Onsager's bound for 100 line charges in a round harmonic trap

100 classical line charges (or point vortices) move in a plane, each of charge q = 1. A pair at distance r has the energy −qq′ ln r, and the trap gives each particle ρ²/2, where ρ is its distance from the centre. A charge 10 of the same sign is fixed at the centre. Enclose the lowest energy E₀.

Bounds are rounded outwards (lower ones down, upper ones up). Gaps come from the printed bounds.

Onsager's idea is to smear each charge over a disc of radius a. By Newton's theorem that can only lower the repulsions, and it adds the self-energy q²(1/8 − ½ ln a). The result is a charged fluid, whose energy is convex in its density, so it can't lie below the fluid's equilibrium.

The fluid. A layer that encloses the charge y balances at ρ² = y, and adds (y/2)(1 − ln y) per unit charge, whose integral is y²(3/8 − ¼ ln y). Here y runs from 10 to 110, so ρ runs from 3.1623 to 10.4881 and the energy is −9661.3885.

Smearing also raises a particle's trap energy by (1/4)qa². The two costs are least at a² = q, when the disc has the fluid's density, and then total q²(3/8 − ½ ln a). So a = 1, and with the unrounded a each particle costs 0.375. Subtracting 37.5000 gives E₀ ≥ −9698.889.

The best of 300 numerical descents gives −9698.889 ≤ E₀ ≤ −9698.359. Its particles lie at these ρ:
fluid | crystal | 2a | median distance to the nearest particle
3.16–10.49 | 14 at 3.90–4.34, 2 at 4.70, 22 at 5.71–6.32, 28 at 7.57–8.01, 34 at 9.47–9.71 | 2.00 | 1.73

Overlapping discs account for 18.2% of the gap (uncertified, from unrounded values): 178 pairs within 2.00, the closest at 1.69. The rest is the smeared crystal's energy above the fluid's. Relative to Σq² = 100, the gap is 0.53%. Other shapes, each at its best size, do no better:
smearing | lower bound | gap
hollow rings | −9703.72 | 5.4%
Gaussian clouds | −9700.82 | 2.5%